Diffusion coefficient of a generalized exclusion process with up to 2 particles a site

Each site of an infinite chain holds 0 to 2 particles. Strings of adjacent sites change at these rates:
10 ⇌ 01: 3 both ways
11 ⇌ 02: 1/2 forward, 1 back
20 ⇌ 11: 1 forward, 1/2 back
21 ⇌ 12: 4 both ways
In equilibrium the sites are independent, and 0, 1, 2 have probabilities 2/5, 2/5, 1/5. Particles are conserved, so there is no gap: if nothing else is conserved, hydrodynamics predicts that a wave of small wave number k relaxes at the rate Dk². Bound the Green–Kubo coefficient D.

Bounds are rounded outwards (lower ones down, upper ones up). Percentages come from the printed bounds, and the one after “at least” is rounded down.

The density is 4/5, and the particle number's variance per site is χ = 14/25. By the Varadhan–Spohn formula, Dχ is the infimum of ΣPc(d + δG)². The sum is over the forward moves, of probability P, rate c and particle displacement d, and δG is the change in any weighted count G of local patterns. G = 0 gives Dχ ≤ (4/25)(3) + (4/25)(1/2) + (2/25) + (2/25)(4) = 24/25, so D ≤ 12/7.

Upper bounds. Let N count a pattern, with * for any site. Scaling one count optimally removes b²/A, where b = ΣPc·d·δG and A = ΣPc·δG². For G = N(12) − N(21), the flux Pc splits by (d, δG) as (1, −1): 48/625, (1, 0): 308/625, (1, 1): 8/25, (1, 2): 44/625. The distinct gains from a pattern of up to 3 sites that contains no 0, alone or less its mirror image:
G | b | A | D ≤
N(12) | 24/125 | 204/625 | 1.513
N(112) | 48/625 | 0.1789 | 1.656
N(122) | 24/625 | 0.1001 | 1.688
N(12) − N(21) | 48/125 | 424/625 | 1.327
N(112) − N(211) | 96/625 | 0.2775 | 1.563
N(122) − N(221) | 48/625 | 0.1193 | 1.626
Together, N(12) − N(21) and N(1*2) − N(2*1) have A = [[424,−176], [−176,464]]/625 and b = (48/125, 0). The weights −A⁻¹b = (−174/259, −66/259) remove b·A⁻¹b, and give D ≤ 1.254.

Lower bounds. Take other reversible rates a, of either sign, on the same moves, such that forward minus backward rates in a window equal h(window less its last site) − h(window less its first). Then ΣPa·δG = 0 for every G, and Cauchy–Schwarz gives Dχ ≥ (ΣPad)²/Σ(Pa²/c).
With each rule padded to 2 sites, take a = 2 for 10→01, 1 for 11→02, 2 for 20→11, and otherwise 0. Then h = 2[1] + 2[2], where brackets test a pattern. So Dχ ≥ (16/25)²/(64/75), and D ≥ 6/7.
With each rule padded to 4 sites, take a = 22 for 0100→0010, 22 for 0101→0011, 16 for 0102→0012, 22 for 1100→1010, 22 for 1101→1011, 16 for 1102→1012, 16 for 2100→2010, 16 for 2101→2011, 10 for 2102→2012, 6 for 0110→0020, 10 for 0111→0021, 13 for 0112→0022, 3 for 1110→1020, 7 for 1111→1021, 10 for 1112→1022, −1 for 2110→2020, 3 for 2111→2021, 6 for 2112→2022, 12 for 0200→0110, 6 for 0201→0111, −2 for 0202→0112, 20 for 1200→1110, 14 for 1201→1111, 6 for 1202→1112, 26 for 2200→2110, 20 for 2201→2111, 12 for 2202→2112, 4 for 0210→0120, 12 for 0211→0121, 10 for 0212→0122, 12 for 1210→1120, 20 for 1211→1121, 18 for 1212→1122, 10 for 2210→2120, 18 for 2211→2121, 16 for 2212→2122. Then h = 22[*1*] − 6[*12] + 12[*2*] + 8[*21] + 14[*22] + 6[1*2] − 7[111] − 14[112] + 8[12*] − 14[122] + 6[2*1] + 14[2*2] − 6[21*] − 14[211] − 14[212] + 14[22*] − 14[221] − 28[222]. So Dχ ≥ (776/125)²/(22496/375), and D ≥ 1.147.

Optimizing over all patterns, or all such rates, within a window:
sites | independent choices of a | D ≥ | D ≤ | seconds
2 | 2 | 0.8571 | 1.327 | <0.01
3 | 2 | 0.8571 | 1.251 | 0.01
4 | 8 | 1.147 | 1.234 | 0.2
5 | 16 | 1.166 | 1.230 | 1
6 | 54 | 1.207 | – | 0.6

So 1.207 ≤ D ≤ 1.230, a width of 1.9% of the upper bound. The uncorrelated estimate G = 0 is too high by at least 39%. With the same rates at other densities (a on 5 sites, G on 4):
density | bound from G = 0 | D ≥ | D ≤
20/181 | 2.553 | 2.518 | 2.522
8/25 | 2.065 | 1.870 | 1.889
24/17 | 2.087 | 1.621 | 1.687
180/101 | 2.925 | 2.794 | 2.812